Barta's bound for the XXZ model on a 15-site fragment of the honeycomb lattice

For 15 spins 1/2, H = Σ (SᵢˣSⱼˣ + SᵢʸSⱼʸ + 0.5 SᵢᶻSⱼᶻ) over 15 bonds: 1–2, 1–3, 3–5, 4–7, 5–6, 5–8, 6–9, 7–8, 7–10, 8–11, 9–12, 11–12, 11–13, 13–14, 14–15. Bound the lowest energy E with total Sᶻ = 1/2, and the step from E to the lowest energy with Sᶻ = 3/2.

Bounds are rounded outwards (lower ones down, upper ones up) unless marked “about”, and the stars' minima are rounded down. Errors and the step's range come from the printed bounds.

Rotating the sublattice {1,5,7,9,11,14} by π about z (Marshall) makes every exchange element −1/2, so E ≥ min Hψ/ψ for any ψ > 0 on the 6435 configurations with 7 spins down. If a counts antiparallel bonds, ψ = 1 has Hψ/ψ = 1.875 − 0.75a. As a is at most 14 and averages 15×2×7×8/(15×14) = 8, −8.625 ≤ E ≤ −4.125.

Take ψ = tᵃ with t = 1.28. Exchanging an antiparallel bond's spins adds −½t^(the change in a) to the diagonal energy. The worst configuration at each a:
a | configurations | down spins of the worst | Hψ/ψ
14 | 7 | {1,4,5,9,10,11,14} | −1.625 − ½(2 + 2t⁻¹ + 6t⁻² + 4t⁻³) ≥ −6.191
13 | 37 | {2,3,6,7,8,12,14} | −1.375 − ½(4 + 3t⁻¹ + 4t⁻² + 2t⁻³) ≥ −6.245
12 | 143 | {2,3,7,8,9,11,14} | −1.125 − ½(t² + 3 + 5t⁻¹ + 3t⁻²) ≥ −6.313
11 | 393 | {2,3,7,8,9,12,14} | −0.875 − ½(t² + t + 5 + 3t⁻¹ + t⁻²) ≥ −6.312
10 | 818 | {1,3,7,8,9,12,14} | −0.625 − ½(t² + 3t + 5 + t⁻¹) ≥ −6.255
9 | 1162 | {1,2,7,8,9,11,15} | −0.375 − ½(t⁴ + t² + 2t + 3 + t⁻¹ + t⁻²) ≥ −6.013
8 | 1303 | {1,3,4,7,9,12,14} | −0.125 − ½(2t³ + 2t² + t + 2 + t⁻¹) ≥ −5.892
7 | 1162 | {2,3,5,8,11,12,15} | 0.125 − ½(t⁴ + 2t³ + t² + t + 1 + t⁻¹) ≥ −5.665
6 | 825 | {2,5,6,8,11,13,14} | 0.375 − ½(t⁴ + 2t³ + t² + 2t) ≥ −5.164
5 | 413 | {1,3,4,7,9,10,12} | 0.625 − ½(t⁴ + 2t³ + t² + t) ≥ −4.274
4 | 137 | {1,2,3,5,8,11,12} | 0.875 − ½(t⁴ + 2t³ + t²) ≥ −3.384
3 | 33 | {1…5,7,8} | 1.125 − ½(t⁴ + t³ + t²) ≥ −2.085
2 | 2 | {1,2,3,5,6,9,12} | 1.375 − ½(t⁴ + t³) ≥ −1.016
So E ≥ −6.313. Raising t worsens the row a = 11, and lowering it a = 12. Numerically, those values of a hold 26% and 20% of the true state's weight.

For comparison, a star of d bonds with Sᶻ = m has its lowest level at −Δ/4 − ½√((d+1)²/4 + (Δ² − 1)m²) if |m| ≤ (d − 1)/2, where Δ = 0.5 is the zz coupling. Its polarized states, at Δd/4, lie higher. H is the sum of the stars of 2 and 3 bonds around {1,5,7,9,11,14}, with the minima −0.125 − ½√(1.5² − 0.75×0.5²) and −0.125 − 4/4, so E ≥ −3×0.844 − 3×1.125 = −5.907.

The eigenvector certifies −5.43856 ≤ E ≤ −5.43855. Barta's and Rayleigh's bounds, each optimized, with parameters counted after symmetry and errors relative to that upper end:
  tᵃ (1 parameter): −6.312 (16%) and −5.167 (5.0%)
  a factor per bond and site (16 parameters, 0.1 s): −5.899 (8.5%) and −5.304 (2.5%)
  + pairs at distance 2 (27 parameters, 0.3 s): −5.707 (4.9%) and −5.411 (0.51%)
  + all pairs (51 parameters, 1 s): −5.579 (2.6%) and −5.4292 (0.17%)
Rayleigh's best t is about 1.461, and at its unrounded value Barta's bound is about −7.9.

With 6 spins down, such functions give [−5.457, −5.3157]. So by them alone the step lies between −5.457 + 5.4292 = −0.0278 and −5.3157 + 5.579 = 0.2633, which doesn't even show its sign. That sector's eigenvector certifies [−5.32467, −5.32466], and the two eigenvectors narrow the difference to [0.11388, 0.1139].